The Ge–P spin correlation in GeP from density matrices under an energy cap

GeP has a bond of 2.16 Å, with z pointing from Ge to P. Ĥ is the Coulomb Hamiltonian of 9 electrons (38 more are frozen) in 8 orbitals: 10σ² 11σ² 12σ² 5π³ of Hartree–Fock (ROHF) in cc-pVTZ, and the 3 virtual combinations closest to the STO-3G space. Its rounded integrals define a finite-basis problem, not the continuum one. Energies are in mEh, with totals counted from E(ROHF) = −2416.112 Eh. The spin-averaged Fock levels are 10σ −784 (64% on P), 11σ −539 (59% on Ge), 12σ −337 (54% on Ge), 5π −312/−182, 6π 110/117 and 13σ 373 (53% on Ge). Percentages are uncertified weights of orbitals on atoms and, below, of vectors in excitations i → a of the ROHF determinant (only the largest are listed).

ψ is the lowest of 588 ²B₁ states (in C₂v), and A is the Ge–P spin correlation, the scalar product of the valence spins on the two atoms. Operators are projected on these states. Atomic orbitals are the valence STO-3G functions, projected on the active orbitals and Löwdin-orthogonalized. Enclose ⟨A⟩ in ψ by semidefinite programs over the 352 elements of the spin-averaged one- and two-electron density matrices, given the electron number N, the spin S and an upper bound U on the energy. Only the mean of S² is imposed, which is weaker than working in the state of largest S_z. Bounds are rounded outwards. Widths are taken from the printed bounds; other table entries, intermediate steps and diagnostics use unrounded values.

On the ²B₁ states, verified factorizations give A₋ = −4.5 ≤ A ≤ A₊ = 0. Every state has ⟨O†O⟩ ≥ 0 for O ~ aa (D), a†a† (Q) and a†a (G), and ⟨O†O + OO†⟩ ≥ 0 for aaa (T1) and a†aa (T2). For O ~ a†a that keep its spin and spatial symmetry, the eigenstate ψ also obeys 8 Brillouin equations ⟨[Ĥ, O]⟩ = 0 (B) and, being the lowest, stability, ⟨[O†, [Ĥ, O]]⟩ ≥ 0 (St). So ⟨A⟩ lies between the extremes of A over all density matrices that pass these tests and have ⟨Ĥ⟩ ≤ U; no gap is needed. With U = −62.02, from full CI, verified dual solutions give these intervals, whose widths are in units of 0.219, the distance from ROHF's −0.709 to the uncertified true −0.928:
conditions | largest block | seconds | energy ≥ | ⟨A⟩ | width
D and occupations ≤ 2 | 16 | 0.38 | −2850 | [−9.01, 6.01] | 69
DQ | 16 | 0.50 | −711 | [−4.05, 2.97] | 32
DQG | 24 | 0.97 | −100 | [−2.15, −0.49] | 7.6
DQG + B | 24 | 0.92 | −100 | [−2.12, −0.50] | 7.4
DQG + T1 + T2 | 160 | 26 | −73 | [−1.53, −0.72] | 3.7
DQG + T1 + T2 + B | 160 | 24 | −73 | [−1.52, −0.72] | 3.7

B removes under 3% of the DQG width. It cannot raise the energy bound, since the relaxed set is closed under orbital rotations. T1 and T2 take the distance from that bound to U from 37.98 to 10.98, for which a square-root law predicts a width of 1.66×√(10.98/37.98) ≈ 0.89; it is 0.81. Keeping occupations between 0 and 2, DQG + B gives [−2.26, −0.45] without D, [−2.53, −0.22] without Q and [−4.03, 2.95] without G.

On states of this N and S, with the squares O†O sorted by O's spin, the DQG certificates read, with rounded multipliers, A + 2.15 ⪰ 0.0125(U − Ĥ) + squares, whose mean in ψ includes 58% from singlet G, 16% from singlet Q and 13% from singlet D; and −0.49 − A ⪰ 0.00826(U − Ĥ) + squares, whose mean in ψ includes 50% from singlet G, 26% from triplet G and 16% from singlet Q. DQG's extreme one-electron density matrices (uncertified) differ most in:
element | at the minimum | in ψ | at the maximum
12σ | 1.474 | 1.969 | 1.888
6π (one orbital) | 0.293 | 0.042 | 0.084
11σ–12σ | 0.159 | 0.007 | 0.014
5π–6π | 0.232 | 0.037 | 0.112
The minimum has |⟨[Ĥ, O]⟩| = 32 for the rotation of 5π into 6π, and a violated doublet T2 condition, led by a†(5π) a(5π) a(6π). The maximum has |⟨[Ĥ, O]⟩| = 25 for the rotation of 5π into 6π, and a violated doublet T2 condition, led by a†(5π) a(5π) a(6π).

Looser caps give these intervals, beside the extremes over genuine states under the same cap:
cap U | all ²B₁ states (uncertified) | DQG | DQG + B | DQG + B + St
none | – | [−4.88, 0.19] | [−4.88, 0.19] | [−4.88, 0.19]
0 (ROHF) | [−1.64, −0.37] | [−2.77, −0.18] | [−2.73, −0.19] | [−2.73, −0.19]
−57.6 (CISD) | [−1.11, −0.75] | [−2.20, −0.45] | [−2.18, −0.46] | [−2.18, −0.46]
−62.02 (full CI) | [−0.938, −0.919] | [−2.15, −0.49] | [−2.12, −0.50] | [−2.12, −0.50]

The ROHF value, −0.709, is first excluded by DQG + T1 + T2, and DQG + T1 + T2 + B proves that correlation in this space lowers ⟨A⟩ by 0.01 to 0.82. ⟨A⟩ is negative, as DQG is the first to prove.